Local energies for the spin-1/2 XXZ model on a sawtooth ring of four triangles

The bonds ⟨ij⟩ are 1–2, 1–3, 1–7, 1–8, 2–3, 3–4, 3–5, 4–5, 5–6, 5–7, 6–7, 7–8. H = Σ J [Δ SᵢᶻSⱼᶻ − SᵢˣSⱼˣ − SᵢʸSⱼʸ], in the sector whose total Sᶻ is N below its maximum. Enclose the lowest eigenvalue E₀ for
  (a) N = 4; J = 4; Δ = 1
  (b) N = 4; J = 4; Δ = 0
  (c) N = 4; J = 4; Δ = 1/2

Bounds are rounded outwards (lower ones down, upper ones up). Percentages come from the rounded numbers as printed.

(a) No off-diagonal element is positive, so by Perron–Frobenius some ground state is nonnegative and has every symmetry. Up to the site permutations (1 3 5 7)(2 4 6 8) and (1 3)(4 8)(5 7), and flipping all spins, the amplitudes (with their weights) are ψ₁ on ↓↓↓↓↑↑↑↑ (8), ψ₂ on ↓↓↓↑↓↑↑↑ (16), ψ₃ on ↓↓↓↑↑↓↑↑ (8), ψ₄ on ↓↓↑↓↓↑↑↑ (8), ψ₅ on ↓↓↑↓↑↓↑↑ (16), ψ₆ on ↓↓↑↓↑↑↓↑ (8), ψ₇ on ↓↓↑↑↓↓↑↑ (4), ψ₈ on ↓↑↓↑↓↑↓↑ (2). The weight w counts the configurations that share an amplitude. H is symmetric for the squared norm Σ wψ², and ⟨H⟩ = Σ wψ(Hψ)/Σ wψ². On the amplitudes, H acts as
  (Hψ)₁ = 4ψ₁ − 4ψ₂ − 4ψ₄
  (Hψ)₂ = −2ψ₁ − 2ψ₂ − 2ψ₃ − 2ψ₄ − 2ψ₅ − 2ψ₆
  (Hψ)₃ = −4ψ₂ − 4ψ₅ − 4ψ₇
  (Hψ)₄ = −4ψ₁ − 4ψ₂ − 4ψ₄ − 4ψ₅ − 4ψ₆
  (Hψ)₅ = −2ψ₂ − 2ψ₃ − 2ψ₄ − 6ψ₅ − 4ψ₆ − 2ψ₇ − 2ψ₈
  (Hψ)₆ = −4ψ₂ − 4ψ₄ − 8ψ₅ − 4ψ₆
  (Hψ)₇ = −8ψ₃ − 8ψ₅ − 4ψ₇
  (Hψ)₈ = −16ψ₅ − 4ψ₈
The row sums are −4, −12, −12, −20, −20, −20, −20, −20, so E₀ ≥ −20 (Gershgorin).

For any positive ψ, the lowest level is a weighted average of the entry-by-entry ratios Hψ/ψ, as the overlap of ψ with that nonnegative ground state shows. So the least ratio is a lower bound (Barta), while ⟨H⟩ is an upper bound. ψ = (1, 2, 3, 3, 4, 4, 4, 5) gives Hψ = (−16, −34, −40, −56, −74, −68, −72, −84), with ratios of about −16, −17, −13.33, −18.67, −18.5, −17, −18, −16.8. The least gives E₀ ≥ −56/3 ≥ −18.6667, and ⟨H⟩ = (−128 − 1088 − 960 − 1344 − 4736 − 2176 − 1152 − 840)/(8 + 64 + 72 + 72 + 256 + 128 + 64 + 50) = −6212/357 ≤ −17.4005.

ψ = (4, 8, 10, 13, 17, 16, 16, 20) gives Hψ = (−68, −136, −164, −232, −300, −284, −280, −352), with ratios of about −17, −17, −16.4, −17.85, −17.65, −17.75, −17.5, −17.6. The least gives E₀ ≥ −232/13 ≥ −17.8462, and ⟨H⟩ = (−2176 − 17408 − 13120 − 24128 − 81600 − 36352 − 17920 − 14080)/(128 + 1024 + 800 + 1352 + 4624 + 2048 + 1024 + 800) ≤ −17.5240.

Hence −17.8462 ≤ E₀ ≤ −17.5240, a gap of 2.4% of the trial energy's depth below the best unsymmetrized configuration (at −4). Numerically (uncertified) E₀ ≈ −17.5340, so the lower bound has 97% of the slack.

(b) Now
  (Hψ)₁ = −4ψ₂ − 4ψ₄
  (Hψ)₂ = −2ψ₁ − 2ψ₂ − 2ψ₃ − 2ψ₄ − 2ψ₅ − 2ψ₆
  (Hψ)₃ = −4ψ₂ − 4ψ₅ − 4ψ₇
  (Hψ)₄ = −4ψ₁ − 4ψ₂ − 4ψ₅ − 4ψ₆
  (Hψ)₅ = −2ψ₂ − 2ψ₃ − 2ψ₄ − 2ψ₅ − 4ψ₆ − 2ψ₇ − 2ψ₈
  (Hψ)₆ = −4ψ₂ − 4ψ₄ − 8ψ₅
  (Hψ)₇ = −8ψ₃ − 8ψ₅
  (Hψ)₈ = −16ψ₅
The row sums are −8, −12, −12, −16, −16, −16, −16, −16, so E₀ ≥ −16.

ψ = (8, 11, 12, 15, 17, 17, 16, 19) gives Hψ = (−104, −160, −176, −212, −248, −240, −232, −272), with ratios of about −13, −14.55, −14.67, −14.13, −14.59, −14.12, −14.5, −14.32. The least gives E₀ ≥ −44/3 ≥ −14.6667, and ⟨H⟩ = (−6656 − 28160 − 16896 − 25440 − 67456 − 32640 − 14848 − 10336)/(512 + 1936 + 1152 + 1800 + 4624 + 2312 + 1024 + 722) ≤ −14.3752.

ψ = (23, 35, 40, 46, 55, 53, 53, 61) gives Hψ = (−324, −504, −572, −664, −792, −764, −760, −880), with ratios of about −14.09, −14.4, −14.3, −14.43, −14.4, −14.42, −14.34, −14.43. The least gives E₀ ≥ −332/23 ≥ −14.4348, and ⟨H⟩ = (−59616 − 282240 − 183040 − 244352 − 696960 − 323936 − 161120 − 107360)/(4232 + 19600 + 12800 + 16928 + 48400 + 22472 + 11236 + 7442) ≤ −14.3849.

Hence −14.4348 ≤ E₀ ≤ −14.3849, a gap of 0.35% of the trial energy's depth below the best unsymmetrized configuration (at 0). Numerically E₀ ≈ −14.3852, so the lower bound has over 99% of the slack.

(c) Now
  (Hψ)₁ = 2ψ₁ − 4ψ₂ − 4ψ₄
  (Hψ)₂ = −2ψ₁ − 2ψ₂ − 2ψ₃ − 2ψ₄ − 2ψ₅ − 2ψ₆
  (Hψ)₃ = −4ψ₂ − 4ψ₅ − 4ψ₇
  (Hψ)₄ = −4ψ₁ − 4ψ₂ − 2ψ₄ − 4ψ₅ − 4ψ₆
  (Hψ)₅ = −2ψ₂ − 2ψ₃ − 2ψ₄ − 4ψ₅ − 4ψ₆ − 2ψ₇ − 2ψ₈
  (Hψ)₆ = −4ψ₂ − 4ψ₄ − 8ψ₅ − 2ψ₆
  (Hψ)₇ = −8ψ₃ − 8ψ₅ − 2ψ₇
  (Hψ)₈ = −16ψ₅ − 2ψ₈
The row sums are −6, −12, −12, −18, −18, −18, −18, −18, so E₀ ≥ −18.

ψ = (2, 3, 4, 4, 5, 5, 5, 6) gives Hψ = (−24, −46, −52, −68, −84, −78, −82, −92), with ratios of about −12, −15.33, −13, −17, −16.8, −15.6, −16.4, −15.33. The least gives E₀ ≥ −17, and ⟨H⟩ = (−384 − 2208 − 1664 − 2176 − 6720 − 3120 − 1640 − 1104)/(32 + 144 + 128 + 128 + 400 + 200 + 100 + 72) = −4754/301 ≤ −15.7940.

ψ = (4, 7, 8, 11, 13, 13, 12, 15) gives Hψ = (−64, −112, −128, −170, −210, −202, −192, −238), with ratios of about −16, −16, −16, −15.45, −16.15, −15.54, −16, −15.87. The least gives E₀ ≥ −210/13 ≥ −16.1539, and ⟨H⟩ = (−2048 − 12544 − 8192 − 14960 − 43680 − 21008 − 9216 − 7140)/(128 + 784 + 512 + 968 + 2704 + 1352 + 576 + 450) ≤ −15.8934.

Hence −16.1539 ≤ E₀ ≤ −15.8934, a gap of 1.9% of the trial energy's depth below the best unsymmetrized configuration (at −2). Numerically E₀ ≈ −15.8991, so the lower bound has 98% of the slack.